Li²⁺ in a quarter ball: hypervirial bounds

In atomic units, H = −½∇² − 3/r acts in the 3D continuum region r < 0.5, 0 < φ < π/2, with ψ = 0 at r = 0.5 and ψ = 0 on the flat part of the boundary. Use moments of the density to locate E, the second level with the angular factor sin²θ sin 2φ, and its force on the wall at r = R = 0.5, meaning −∂E/∂R at fixed potential. Levels are counted within that sector.

Bounds, including intermediate ones, are rounded outwards (lower ones down, upper ones up). Gaps come from the printed numbers.

With r = ½x and e = ½E, u = r × (radial function) obeys −u″ + Qu = eu, where Q = 6/x² − 3/x. Let ∫u² dx = 1 and w = u′(1)². For g(0) = 0, the commutator with g∂ + ∂g gives ⟨Dg⟩ = g(1)w, where Dg = ½g‴ + 2(e − Q)g′ − Q′g. So
  g = x: w = 2e + 3⟨1/x⟩
  g = x²: w = 4e⟨x⟩ − 12⟨1/x⟩ + 9
  g = x³: w = 6e⟨x²⟩ − 21 + 15⟨x⟩
  g = x⁴: w = 8e⟨x³⟩ − 24⟨x⟩ + 21⟨x²⟩
  g = x⁵: w = 10e⟨x⁴⟩ − 18⟨x²⟩ + 27⟨x³⟩
  g = x⁶: w = 12e⟨x⁵⟩ + 33⟨x⁴⟩
  g = x⁷: w = 14e⟨x⁶⟩ + 33⟨x⁴⟩ + 39⟨x⁵⟩
  g = x⁸: w = 16e⟨x⁷⟩ + 84⟨x⁵⟩ + 45⟨x⁶⟩
If Dg > 0 inside and g(1) ≤ 0, the two sides have opposite signs, so no level has that e. Dg is linear in e, so checking two energies excludes all between. The windows below are placed knowing the levels, from local-energy bounds.

g = 4x − 67x² + 479x³ − 1819x⁴ + 3769x⁵ − 4245x⁶ + 2438x⁷ − 559x⁸ has g(1) = 0 and
  x·Dg = e(8x − 268x² + 2874x³ − 14552x⁴ + 37690x⁵ − 50940x⁶ + 34132x⁷ − 8944x⁸) + 816 − 10662x + 50841x² − 106041x³ + 101763x⁴ − 59631x⁵ + 48126x⁶ − 25155x⁷.
At e = 36 that is 816 − 10374x + 41193x² − 2577x³ − 422109x⁴ + 1297209x⁵ − 1785714x⁶ + 1203597x⁷ − 321984x⁸, which stays above 0.57 on 0 < x < 1, coming closest near x = 0.69.
At e = 52 that is 816 − 10246x + 36905x² + 43407x³ − 654941x⁴ + 1900249x⁵ − 2600754x⁶ + 1749709x⁷ − 465088x⁸, which stays above 0.96 on 0 < x < 1, coming closest near x = 0.23.
This excludes 36 ≤ e ≤ 52.

g = 5x − 75x² + 483x³ − 1568x⁴ + 2298x⁵ − 4728x⁷ + 6498x⁸ − 3721x⁹ + 808x¹⁰ has g(1) = 0 and
  x·Dg = e(10x − 300x² + 2898x³ − 12544x⁴ + 22980x⁵ − 66192x⁷ + 103968x⁸ − 66978x⁹ + 16160x¹⁰) + 915 − 10818x + 44877x² − 74292x³ + 62046x⁴ − 156024x⁵ + 361440x⁶ − 288066x⁷ + 13845x⁸ + 46056x⁹.
At e = 55 that is 915 − 10268x + 28377x² + 85098x³ − 627874x⁴ + 1107876x⁵ + 361440x⁶ − 3928626x⁷ + 5732085x⁸ − 3637734x⁹ + 888800x¹⁰, which stays above 0.55 on 0 < x < 1, coming closest near x = 0.49.
At e = 62 that is 915 − 10198x + 26277x² + 105384x³ − 715682x⁴ + 1268736x⁵ + 361440x⁶ − 4391970x⁷ + 6459861x⁸ − 4106580x⁹ + 1001920x¹⁰, which stays above 0.39 on 0 < x < 1, coming closest near x = 0.45.
This excludes 55 ≤ e ≤ 62.

Local-energy bounds show that the second level is the only one between e = 62 and 111, with the next Δ ≈ 68.3 higher. For each degree of g, linear programs extend chains of excluded windows inwards from those two values until the steps become small, each aimed part of the way to the known level and checked exactly. On what is left, any g with g(1) = 1 puts w between the extremes of Dg.
degree | new windows | e ≥ | e ≤ | gap/Δ | w ≥ | w ≤ | seconds
4 | 0 | 62 | 111 | 0.72 | – | – | 0.05
6 | 0 | 62 | 111 | 0.72 | – | – | 0.06
8 | 0 | 62 | 111 | 0.72 | – | – | 0.09
10 | 5 | 69 | 111 | 0.61 | – | – | 0.2
12 | 15 | 75.0 | 80.4 | 0.079 | 156 | 167 | 0.6
14 | 12 | 76.25 | 76.88 | 0.0092 | 158.6 | 160.0 | 0.7
16 | 12 | 76.551 | 76.611 | 8.8e-4 | 159.27 | 159.40 | 0.9
The best of these give 153.10 ≤ E ≤ 153.23, and the force w/(2R³) = w/0.25 lies between 637.08 and 637.60.

The eigenfunction has e ≈ 76.6, ⟨1/x⟩ ≈ 2.059, ⟨x⟩ ≈ 0.5714 and ⟨x²⟩ ≈ 0.3738 (uncertified), so the first relation reads w ≈ 153.2 + 6.2 ≈ 159.